A one-dimensional cluster A₃B with contact forces

The real line holds three bosons A of mass 9 and one particle B of mass 2. H = Σpᵢ²/2mᵢ + Σgᵢⱼδ(xᵢ − xⱼ) over six pairs (ħ = 1), where g(AA) = −4 and g(AB) = −1. Is A₃B stable, and where is the bottom E of its spectrum?

Decimal bounds, including those on the margin of stability, are rounded outwards (lower ones down, upper ones up). Percentages come from the printed bounds.

A pair of reduced mass μ has the cusp exp(−κ|x|), with κ = −μg: κ(AA) = 4 × 9/2 = 18 and κ(AB) = 1 × 18/11 = 18/11. So A₂ is bound at −½ × 18 × 4 = −36 and AB is bound at −½ × 18/11 × 1 = −9/11.

Hall–Post: the internal kinetic energy is the sum of the pairs' relative ones with weights (mᵢ + mⱼ)/29, and each weight divides that pair's energy. That gives E ≥ −3 × 36/(18/29) − 3 × (9/11)/(11/29) = −21837/121 ≥ −180.4711.

Barta: E is at least the least Hψ/ψ of any positive ψ. The product ψ of the six cusps cancels every δ, and decays in each gap at the rate a = Σκ of the pairs spanning it. With vᵢ = −∂ᵢ ln ψ/mᵢ, the two orderings up to reflection have
ordering | a | v | Hψ/ψ = −Σ½mv² | probability
AAAB | 414/11, 432/11, 54/11 | −46/11, −2/11, 42/11, 27/11 | −9522/121 − 18/121 − 7938/121 − 729/121 = −18207/121 | 23/26
AABA | 414/11, 432/11, 414/11 | −46/11, −2/11, 9/11, 46/11 | −9522/121 − 18/121 − 81/121 − 9522/121 = −19143/121 | 3/26
The least value, in AABA, proves E ≥ −19143/121 ≥ −158.2067. The probabilities go as 1/Πa, and averaging gives E ≤ −1665/11 ≤ −151.3636.

The v need not be a gradient. Squaring ∂ᵢ + mᵢvᵢ proves E ≥ −max Σ½mv² whenever the separation speeds of two neighbours, before and after their exchange, add up to at least −2g: 8 for AA and 2 for AB. The optimum rounds to this, with v reversed and negated in mirror images.
ordering | v | Σ½mv²
AAAB | −4.19, −0.19, 3.81, 2.63 | 151.40425
AABA | −4.12, −0.12, 0.88, 4.06 | 151.4002
In AAAB, for instance, AA has 2 × 4 = 8 and AB has −1.18 + 3.18 = 2 with AABA. Hence E ≥ −151.40425.

For an upper bound, let the rate in a gap depend freely on the two groups that it separates: a = 37.6 for A–A₂B, 5.2 for B–A₃ and 39.4 for A₂–AB.
ordering | probability | v | Σ½mv² | contacts Σga
AAAB | 0.8785 | −188/45, −0.2, 3.8, 2.6 | 150.5 | −150.4 − 157.6 − 5.2 = −313.2
AABA | 0.1215 | −188/45, −0.2, 0.9, 188/45 | 158.1 | −150.4 − 39.4 − 37.6 = −227.4
The unrounded entries give E ≤ −151.3886, and sums of 3, 8 and 24 such functions, with identical particles told apart and then symmetrized, give −151.3913, −151.3928 and −151.3933 (0.83 s).

Against E ≤ −151.3933, relative gaps are 19% for Hall–Post, 4.5% for Barta and 0.0067% for the unrounded v, whose bound is −151.4035 (7 ms). Uncertified, the optimum's multipliers (and the trial state) give probability 0.874 (0.877) to AAAB and 0.126 (0.123) to AABA, while ⟨δ⟩ is 24.07 (24.07) for AA and 4.66 (4.66) for AB.

The same bound on the fragments gives thresholds of −144 for B + A₃, at least −39.2858 for A + A₂B and −405/11 for A₂ + AB. So A₃B is stable, by at least 7.3933 and at most 7.4035, against B + A₃.